Choosing moments to bound the energy of a seven-site cluster with 12 bonds in the Hubbard model

The seven sites have one orbital each, and the 12 bonds are 1–2–…–7, 1–7, 2–5, 3–6, 3–7, 4–7 and 5–7. The Hamiltonian is H = −t Σ hᵢⱼ + Σ εᵢnᵢ + U Σ nᵢ↑nᵢ↓, where hᵢⱼ = Σσ (c†ᵢσ cⱼσ + h.c.) hops along a bond. Here t = −1 and U = 6, so energies are in units of |t|. The site energy εᵢ is −1 on sites 3 and 5, and 0 elsewhere.

E₀ is the lowest energy of this finite lattice model with eight electrons. Which of nine families of constraints raise a lower bound on it most cheaply?

Bounds are rounded outwards (lower ones down, upper ones up). Unless stated otherwise, gaps and percentages come from the printed numbers.

The one-electron levels are −3.172, −1.816, −1, −0.130, 0, 0.805 and 3.313, so eight free electrons close a shell below a gap of 0.130, at a total of −12.24. With the interaction, the best determinant found, which breaks spin symmetry with |n↑ − n↓| up to 0.90, gives E₀ ≤ −1.156, and a Lanczos vector of spin 0 over 1225 determinants gives E₀ ≤ −1.886. Their difference, 0.730, serves as the correlation energy.

A ground state makes the matrix ⟨A†B⟩ positive semidefinite for A, B in any list of operators, and has ⟨A†(Σnᵢ − 8)⟩ = 0, so the least ⟨H⟩ under these conditions is a lower bound. The first list has 1, cᵢσ, nᵢ, nᵢ↑nᵢ↓, cᵢ↑cᵢ↓, the spins Sᵢ and their adjoints. Averaging over spin rotations and the four permutations of the sites that preserve H leaves 92 unknown moments, and the bound is −5.641. No state has the optimal moments found. They make site 2 empty, single and double with probabilities p₀ = 0.000, p₁ = 1.000 and p₂ = 0.000, for which Cauchy–Schwarz limits √(⟨h₁₂⟩² + ⟨h₂₃⟩² + ⟨h₂₅⟩²) to √(8p₁)(√p₀ + √p₂) = 0.00, yet they have √(1.577² + 0.505² + 0.505²) = 1.73.

At site 2 the equations of motion are
  [c₂↑, H] = c₁↑ + c₃↑ + c₅↑ + 6n₂↓c₂↑,
  [n₂↓c₂↑, H] = 6n₂↓c₂↑ + (n₂↓c₁↑ − S⁻₂c₁↓ + c†₁↓c₂↑c₂↓) + (n₂↓c₃↑ − S⁻₂c₃↓ + c†₃↓c₂↑c₂↓) + (n₂↓c₅↑ − S⁻₂c₅↓ + c†₅↓c₂↑c₂↓).
They suggest some of these nine candidates, each taken together with adjoints, spin-rotated images and i ↔ j:
- Hubbard operators: nᵢ↓cᵢ↑ on the 7 sites
- bond hops: c†ᵢσ cⱼσ′ on the 12 bonds
- spin-dressed electrons: Sᶻᵢcⱼ↑ + S⁻ᵢcⱼ↓ on the 12 bonds
- pair-dressed holes: c†ⱼ↓cᵢ↑cᵢ↓ on the 12 bonds
- spin-3/2 operators: S⁺ᵢcⱼ↓ on the 12 bonds
- exchange operators: Sᵢ·Sⱼ on the 12 bonds
- distant spin dressings: Sᶻᵢcₖ↑ + S⁻ᵢcₖ↓ on the 9 pairs i, k two bonds apart
- distant charge dressings: nᵢcₖ↑ on the 9 pairs i, k two bonds apart
- three-site density matrices: ρ ⪰ 0 on the 24 connected triples

Each round tries every candidate left. The table gives the share of the remaining gap that it closes, and in brackets the moments that it adds. Of those that close at least 2% and a third of the round's largest share, the best per added moment is kept. A row ends when its family is kept. We stop after six rounds. Figures for sets whose bounds aren't printed use unrounded values.

candidate | round 1 | round 2 | round 3 | round 4 | round 5 | round 6
Hubbard operators | 64% (34)
bond hops | 40% (154) | 1% (142) | 5% (119) | 1% (85) | 1% (65) | 1% (37)
spin-dressed electrons | 0% (149) | 68% (171) | 68% (237)
pair-dressed holes | 28% (134) | 4% (168) | 3% (244) | 7% (280) | 14% (360) | 17% (227)
spin-3/2 operators | 0% (137) | 0% (125) | 0% (91) | 1% (0) | 1% (0) | 1% (0)
exchange operators | 0% (68) | 0% (68) | <0.1% (65) | 0.4% (45) | 0.3% (45) | <0.1% (14)
distant spin dressings | 0% (108) | 57% (121)
distant charge dressings | 6% (105) | 16% (118) | 13% (168) | 9% (227)
three-site density matrices | 52% (720) | 59% (686) | 31% (652) | 19% (536) | 24% (485)

round | added | moments | largest block | seconds for the kept set | E₀ ≥ | gap/correlation energy
1 | Hubbard operators | 126 | 10 | 0.06 | −3.239 | 185%
2 | distant spin dressings | 247 | 20 | 0.1 | −2.468 | 80%
3 | spin-dressed electrons | 484 | 32 | 0.4 | −2.072 | 25%
4 | distant charge dressings | 711 | 42 | 0.5 | −2.055 | 23%
5 | three-site density matrices | 1196 | 42 | 1.9 | −2.015 | 18%
6 | pair-dressed holes | 1423 | 54 | 2.8 | −1.993 | 15%

The spin-dressed electrons work together with the Hubbard operators: they raise the bound by under 0.001 in round 1, but by 0.913 in round 2. Once the distant spin dressings are in, the gain from three-site density matrices falls from 0.798 to 0.182. Leaving one family out of the final set multiplies its gap by 7.4 (Hubbard operators), 2.0 (distant spin dressings), 2.9 (spin-dressed electrons), 1.18 (distant charge dressings), 1.36 (three-site density matrices) and 1.21 (pair-dressed holes).

Here are some uncertified moments of the optima found, beside the symmetry-averaged trial state's. Spin correlations are left out where the energy needn't fix them yet.

moment | round 1 | round 2 | round 6 | trial state
⟨n₁⟩ | 1.087 | 1.037 | 1.052 | 1.042
⟨n₂⟩ | 1.099 | 1.075 | 1.061 | 1.048
⟨n₃⟩ | 1.182 | 1.319 | 1.217 | 1.204
⟨n₄⟩ | 1.125 | 1.078 | 1.098 | 1.098
⟨n₇⟩ | 1.200 | 1.094 | 1.257 | 1.307
⟨n₁↑n₁↓⟩ | 0.109 | 0.067 | 0.082 | 0.072
⟨n₂↑n₂↓⟩ | 0.118 | 0.110 | 0.099 | 0.085
⟨n₃↑n₃↓⟩ | 0.203 | 0.341 | 0.246 | 0.235
⟨n₄↑n₄↓⟩ | 0.150 | 0.119 | 0.140 | 0.142
⟨n₇↑n₇↓⟩ | 0.245 | 0.148 | 0.306 | 0.356
⟨h₁₂⟩ | −0.817 | −0.796 | −0.855 | −0.934
⟨h₁₇⟩ | −0.705 | −0.530 | −0.401 | −0.272
⟨h₂₃⟩ | −0.564 | −0.486 | −0.387 | −0.294
⟨h₃₄⟩ | −0.654 | −0.604 | −0.528 | −0.520
⟨h₃₇⟩ | −0.597 | −0.611 | −0.708 | −0.778
⟨S₁·S₂⟩ | – | – | −0.527 | −0.618
⟨S₁·S₇⟩ | – | – | −0.084 | −0.036
⟨S₂·S₃⟩ | – | – | −0.034 | 0.021
⟨S₃·S₄⟩ | – | – | −0.223 | −0.295

The mean occupations per one-electron orbital, each rounded on its own, are:

level | round 1 | round 2 | round 6 | trial state
−3.172 | 1.994 | 1.954 | 1.912 | 1.895
−1.816 | 1.926 | 1.771 | 1.837 | 1.841
−1.000 | 1.111 | 1.378 | 1.059 | 1.000
−0.130 | 1.167 | 1.155 | 1.408 | 1.531
0.000 | 1.064 | 0.983 | 1.001 | 1.000
0.805 | 0.663 | 0.598 | 0.596 | 0.548
3.313 | 0.076 | 0.161 | 0.187 | 0.184

With the multipliers checked in interval arithmetic, the families kept give −1.993 ≤ E₀ ≤ −1.886. For other values of U, here is the bracket with the first list and Hubbard operators, and the share of it that one more family closes.

U | −8 | −2 | 1 | 2 | 4 | 8 | 16
E₀ ≤ | −38.777 | −18.019 | −9.873 | −7.822 | −4.544 | 0.568 | 9.471
E₀ ≥ | −39.428 | −18.385 | −10.161 | −8.387 | −5.647 | −0.926 | 7.819
bond hops | 6% | 11% | 13% | 1% | 1% | 1% | 0.2%
spin-dressed electrons | 18% | 26% | 69% | 70% | 67% | 67% | 63%
pair-dressed holes | 20% | 19% | 8% | 5% | 3% | 3% | 3%
spin-3/2 operators | 0% | 0% | 0% | 0% | 0% | 0% | 0%
exchange operators | 0% | 0% | 0% | 0% | 0% | 0% | 0%
distant spin dressings | 12% | 37% | 59% | 55% | 53% | 58% | 54%
distant charge dressings | 16% | 26% | 23% | 18% | 15% | 17% | 20%
three-site density matrices | 56% | 58% | 54% | 49% | 52% | 62% | 69%